The mixture A₂B in a one-dimensional trap, with Gaussian forces

Two bosons A of mass 1 and one particle B of mass 3 move in ℝ, each with p²/2m + ½mx² (ħ = ω = 1). A pair at distance r has V = 0 for AA and V = −1.5 exp(−r²) for AB. E is the ground-state energy.

Bounds, including those on the pairs' levels, are rounded outwards (lower ones down, upper ones up); a tiny safety margin can shift even round values. The gap and percentages come from the printed numbers.

The total mass is 2 + 3 = 5. Post's identity makes H − 1/2 a sum of pair terms ½wp² + ½kr² + V, with k = mm′/5 and w = (m + m′)²/(5mm′). Bazley's projection certifies their levels.
pair | number | k | w | √(wk) | first order | level ≥
AA | 1 | 1/5 | 4/5 | 0.4000 | 0.2000 + 0 | 0.1999
AB | 2 | 3/5 | 16/15 | 0.8000 | 0.4000 − 0.9820 | −0.6697
So E ≥ 0.5 + 0.1999 − 2 × 0.6697 = −0.6395.

The internal kinetic energy of A₂ can be reshared, since any normalized mix of pᵢ − P/N, pⱼ − P′/N′ and two species' relative momentum is conjugate to r, with P and P′ their total momenta. A share s from N bosons of total mass M gives like pairs w = 4s/M, and n unlike pairs √w = Σ√(s(N − 1)²/Mn) + √((M + M′)²/5MM′n). A gives 0.18 (was 2/5) to AA and 0.82 (was 3/5) to AB (0.17 s to optimize).
pair | w, rounded down | √(wk) | first order | level ≥
AA | 0.18 × 2 ≥ 0.36000 | 0.2683 | 0.1342 + 0 | 0.1341
AB | [√(0.82 × 1/4) + √(5/12)]² ≥ 1.2061 | 0.85068 | 0.4253 − 0.9647 | −0.6254
Now E ≥ 0.5 + 0.1341 − 2 × 0.6254 = −0.6167.

From above take exp(−½Σar²), with a = 0.223 for AA and 1.05 for AB. A pair has ⟨r²⟩ = (1/2)R and ⟨exp(−r²)⟩ = (1 + R)^(−1/2), where R is its resistance in a network of conductances a. Modes within A have stiffness 2 × 0.223 + 1 × 1.05 = 1.496. Energies are rounded up.
pair | R | (1/4)a(1/m + 1/m′) | (1/4)kR | ⟨V⟩ | all such pairs
AA | 2/1.496 ≈ 1.337 | 0.11150 | 0.06685 | 0 | 0.17835
AB | (1/2)/1.496 + 1/2.100 ≈ 0.81042 | 0.35000 | 0.12157 | −1.11481 | −1.28648
With the centre of mass, E ≤ −0.6081.

So −0.6167 ≤ E ≤ −0.6081. The gap 0.0086 is 0.39% of the trial state's Σ|⟨V⟩| = 2.23, and resharing closed 73% of Post's. Gaussians of the unrounded widths overshoot the reshared levels by totals of 0.0001 for AA and 0.0084 for AB, leaving 0.0001 for the trial state's extra kinetic energy and rounding.

Changing only AB gives:
V for AB | A's share to AB | Post | reshared | upper
1.5 exp(−r²) | 0.4 | 3.170 | 3.178 | 3.288
−0.75 exp(−r²) | 0.74 | 0.468 | 0.475 | 0.479
−3 exp(−r²) | 0.9 | −2.997 | −2.932 | −2.918